Heat-bath dynamics of the paths of a 3-state Markov chain

A doubly infinite sequence of the letters a, b, c is a stationary Markov chain, whose transition matrix is [[4,2,0], [1,1,4], [1,3,2]]/6. At rate 1 each site is redrawn given all the others. Bound the generator's gap Δ in equilibrium.

All bounds are rounded outwards (lower ones down, upper ones up). The percentage width comes from the printed bounds, as does the percentage after “at least”, which is rounded down.

Minus the generator is H = Σhᵢ, with projectors hᵢ = 1 − (conditional average over site i). In each context, with a dot for that site, the odds of a:b:c are
8:1:0 in a·a
4:1:0 in a·b
4:1:4 in b·a
2:1:12 in b·b
0:1:2 in b·c
4:3:2 in c·a
2:3:6 in c·b
0:3:1 in c·c
Elsewhere its value is forced.
The moves connect all fillings of 2 or more sites, so only constants are invariant.

Path coupling gives Δ ≥ κ if a one-site difference between two copies always heals faster, by κ, than it spreads. The same update rule extends to forbidden configurations, so the copies may pass through those. The difference heals at rate 1, and spreads at the total variation by which it shifts a neighbour's law. When the site beyond is a, b, c, that is:
difference | left | right | worst total
a/b | 4/45, 16/45, 32/99 | 4/9, 4/5, 2/3 | 52/45
a/c | 8/9, 4/9, 4/9 | 4/9, 34/55, 1/4 | 746/495
b/c | 4/5, 4/15, 21/44 | 2/9, 14/55, 5/12 | 73/60
So κ = 1 − 746/495 = −251/495, which fails.

H² is H plus anticommutators, and only nearby ones can be negative. They obey {hᵢ,hⱼ} ≥ −c(hᵢ + hⱼ), with c the largest canonical correlation below 1 between the two sites, given the rest. The leading cases, one for each nonzero value:
context | joint weights | c²
a··a | [[32,4,0], [4,1,4], [0,0,0]] | 32/81
a··b | [[16,4,0], [2,1,12], [0,0,0]] | 472/675
a··c | [[0,4,0], [0,1,2], [0,0,0]] | 8²/(4·3·5·2) = 8/15
b··a | [[16,2,0], [4,1,4], [16,12,8]] | (81x − 4)(45x − 8) = 0, x = 8/45
b··b | [[8,2,0], [2,1,12], [8,12,24]] | 37125x² − 12280x + 432 = 0, x = 0.291
b··c | [[0,2,0], [0,1,2], [0,12,4]] | 13/90
c··a | [[16,2,0], [12,3,12], [8,6,4]] | 1782x² − 469x + 24 = 0, x = 0.194
c··b | [[8,2,0], [6,3,36], [4,6,12]] | 54450x² − 20695x + 972 = 0, x = 0.325
c··c | [[0,2,0], [0,3,6], [0,6,2]] | 43/176
So c ≤ 0.837: H² ≥ (1 − 2c)H has coefficient −0.674 and fails.

The transfer matrix on a, b, c is [[4,2,0], [1,1,4], [1,3,2]]/6. From (3x + 1)(2x − 1)(x − 1) = 0 its top eigenvalue is 1, with eigenvector (1, 1, 1). So P(aa) = 2/9, P(ab) = 1/9, P(ba) = 1/18, P(bb) = 1/18, P(bc) = 2/9, P(ca) = 1/18, P(cb) = 1/6, P(cc) = 1/9.

Upper bounds. A test function Σₓe^(ikx)uₓ gives Δ ≤ f/S, its Dirichlet form over its variance, per site. Below, [w] is 1 where the string w occurs and 0 elsewhere. For u = [a] at k = 0, f sums probability × rate × |change|² over one direction of each move that contributes: (c→a)a 1/18 × 4/9 × 1; a(b→a)a 1/54 × 8/9 × 1; a(b→a)b 1/54 × 4/5 × 1; b(b→a)a 1/108 × 4/9 × 1; b(b→a)b 1/108 × 2/15 × 1; b(c→a)b 1/9 × 2/15 × 1; c(b→a)a 1/36 × 4/9 × 1; c(b→a)b 1/36 × 2/11 × 1; c(c→a)b 1/18 × 2/11 × 1. S is the Fourier sum of the covariances at all distances. The best few distinct bounds from each length of string, with k the best multiple of π/2 or π/3 for each u:
u | mean | covariance at distance 0, 1, … | k | S | f | Δ ≤
[a] | 1/3 | 2/9, 1/9, 1/18 | 0 | 2/3 | 277/2673 | 0.156
[a] − [b] | 0 | 2/3, 1/9, 7/54 | 0 | 4/3 | 139/396 | 139/528
[a] − [c] | 0 | 2/3, 5/18, 17/108 | 0 | 11/6 | 0.338 | 0.185
[b] − [c] | 0 | 2/3, −2/9, 2/27 | π | 4/3 | 1982/4455 | 0.334
[aa] | 2/9 | 14/81, 8/81, 4/81 | 0 | 46/81 | 148/1215 | 74/345
[bc] | 2/9 | 14/81, −4/81, 2/81 | π | 82/243 | 823/4860 | 0.502
[aaa] | 4/27 | 92/729, 56/729, 32/729 | 0 | 332/729 | 0.134 | 0.295
[bcb] | 1/9 | 8/81, −1/81, 2/81 | π | 47/243 | 0.1113 | 0.576
Optimizing u on 2, 3, 4, 5, 6 sites (5, 13, 34, 89, 233 parameters, 0.4 s) gives Δ ≤ 0.1494, 0.1438, 0.1434, 0.1433, 0.1433 at k = 0.

Lower bounds. Let εₘ be the least nonzero level of m consecutive terms with the worst fixed boundary. Terms more than 1 apart commute, so their products are ≥ 0, and ‖h‖ ≤ 1. Squaring the block and adding its translates, as Knabe did, then gives Δ ≥ (mεₘ − 1)/(m − 1), which no length below makes positive. Gosset and Mozgunov's weights j(m + 1 − j) on the terms give (28/27)(ε₆ − 3/28) at m = 6. A semidefinite program also finds a γ for which H² − γH splits into positive m-term pieces and positive distant products, so Δ ≥ γ.
m | largest matrix | εₘ ≥ | that boundary | Gosset–Mozgunov | unknowns in the program | γ | seconds
2 | 8 | 0.1637 | a…b | none | 16 | 0.0866 | 0.06
3 | 21 | 0.1766 | a…b | none | 155 | 0.1335 | 0.1
4 | 55 | 0.1616 | a…b | none | 1180 | 0.1396 | 1
5 | 144 | 0.1590 | a…b | 0.0176 | 8394 | 0.1419 | 96
6 | 377 | 0.1541 | a…b | 0.0486 | – | not run | 0.6

So 0.1419 ≤ Δ ≤ 0.1433, a width of 0.98% of the upper bound. The level ε₆ exceeds Δ by at least 7.5%.